The Ising ferromagnet in a field on the bow-tie lattice, from its Lee–Yang zeros

The infinite bow-tie lattice has sites A and B in each cell (r₁,r₂). The bonds are A–A(1,0), A–B, A–B(−1,0), A–B(0,−1), A–B(−1,−1) and their translates, where a bare letter means cell 0. Relative to all spins up, each bond of unlike spins has weight u = e^(−2βJ) = 3/5, and each down spin z = e^(−2βh) = 1/2. Bound p = lim (ln Z)/N per site.

Bounds are rounded outwards (lower ones down, upper ones up), and the table's gaps come from the printed numbers.

By Lee and Yang all zeros lie at z = e^(iθ), so p is the mean of g(x) = ½ ln(1/4 + (1/2)x) over x = 2 − 2cos θ in [0, 4], and g's derivatives alternate in sign. The cluster expansion p = Σ bₖzᵏ gives cₖ = ⟨cos kθ⟩ = −k bₖ, and then ⟨x⟩ = 2 − 2c₁, ⟨x²⟩ = 6 − 8c₁ + 2c₂, and so on.

A cell has one site of coordination 4 and one site of coordination 6, five bonds, two triangles and two four-rings. Expanding the density of down spins on Weitz's tree of self-avoiding walks gives, per cell of two sites:
2b₁ = u⁴ + u⁶, so c₁ ≈ −0.08813
2b₂ = (7/2)u⁸ − 3u¹⁰ − (3/2)u¹², so c₂ ≈ −0.03738
2b₃ = 8u¹⁰ − (23/3)u¹² − 15u¹⁴ + 12u¹⁶ + (10/3)u¹⁸, so c₃ ≈ −0.03548
2b₄ = u¹⁰ + 13u¹² − 2u¹⁴ − (401/4)u¹⁶ + 98u¹⁸ + (95/2)u²⁰ − 49u²² − (35/4)u²⁴, so c₄ ≈ −0.03100
2b₅ = 4u¹² + 25u¹⁴ + 17u¹⁶ − 382u¹⁸ + (1601/5)u²⁰ + 648u²² − 761u²⁴ − 96u²⁶ + 200u²⁸ + (126/5)u³⁰, so c₅ ≈ −0.02723
2b₆ = 14u¹⁴ + 66u¹⁶ − 19u¹⁸ − 1011u²⁰ + 297u²² + (29701/6)u²⁴ − 5440u²⁶ − (5061/2)u²⁸ + 4697u³⁰ − 133u³² − 814u³⁴ − 77u³⁶, so c₆ ≈ −0.02470
The next cₖ are about −0.0234, −0.0221, −0.0211.

For k = 0, 1, …, the moments mₖ = ⟨xᵏ⟩ begin 1, 34004/15625, then about 6.63026, 22.2662, 78.2827, 282.670. The means of (4 − x)xᵏ begin 28496/15625, then about 2.07476, 4.25482, 10.7822, 30.4607. These means, and the rules and series below, use the unrounded cₖ.

A Gauss, Radau or Lobatto rule replaces the spectrum by a few weighted nodes with the same moments up to order K, fixing none, one or both ends of x's range as nodes. The others are the roots of a polynomial that is orthogonal under the weight which vanishes at those ends. The rule integrates a Hermite interpolant of g, whose remainder has one sign, so rules with a node at 0 give lower bounds and the others upper bounds.
K = 1: Lobatto gives 0.4559 g(0) + 0.5441 g(4) ≈ −0.3160 + 0.2206, so p ≥ −0.096.
   Gauss gives g(2.176), so p ≤ 0.146.
K = 2: Radau gives 0.2857 g(0) + 0.7143 g(3.047) ≈ −0.1980 + 0.2046, so p ≥ 0.006.
   Radau gives 0.63715 g(1.1376) + 0.36285 g(4) ≈ −0.0637 + 0.1471, so p ≤ 0.084.
K = 3: Lobatto gives 0.2030 g(0) + 0.5190 g(2.051) + 0.2780 g(4) ≈ −0.141 + 0.063 + 0.113, so p ≥ 0.035.
   Gauss, from the roots of x² − 4.13747x + 2.37394, gives 0.4611 g(0.6883) + 0.5389 g(3.449) ≈ −0.1200 + 0.1833, so p ≤ 0.064.
K = 4: Radau, from the roots of x² − 5.0554x + 5.1705, gives 0.1545 g(0) + 0.40501 g(1.4237) + 0.4405 g(3.632) ≈ −0.1071 − 0.0079 + 0.1598, so p ≥ 0.044.
   Radau, from the roots of x² − 3.1363x + 1.2350, gives 0.3580 g(0.4618) + 0.4203 g(2.675) + 0.2217 g(4) ≈ −0.131 + 0.097 + 0.090, so p ≤ 0.056.

Gaps are relative to the last row's midpoint, p ≈ 0.0510.
K | p ≥ | p ≤ | gap/p
5 | 0.0484 | 0.0531 | 9.2%
6 | 0.0499 | 0.0519 | 3.9%
7 | 0.05051 | 0.05137 | 1.7%
8 | 0.05077 | 0.05115 | 0.75%
9 | 0.05088 | 0.05106 | 0.35%
These rules and 9 exact moments took 3 s. Up to K = 1 the lower rules don't beat the trivial p ≥ 0. The cluster expansion begins with about 0.04406 + 0.004673 + 0.001478 + 0.0004843 ≈ 0.05070. Over a range of z, until the bounds grow wide, K = 8 gives:
z | p ≥ | p ≤
1/10 | 0.009012 | 0.009013
1/4 | 0.023421 | 0.023423
1/2 | 0.05077 | 0.05115
3/4 | 0.079 | 0.093

The magnetization is M = ⟨(3/4)/(1/4 + (1/2)x)⟩. That function's derivatives have the opposite signs, so the K = 9 rules swap sides and give 0.8757 ≤ M ≤ 0.8791. Using only |cₖ| ≤ 1 beyond order 9 would leave a gap of 0.00036 in p, 2.0 times the one in the row K = 9.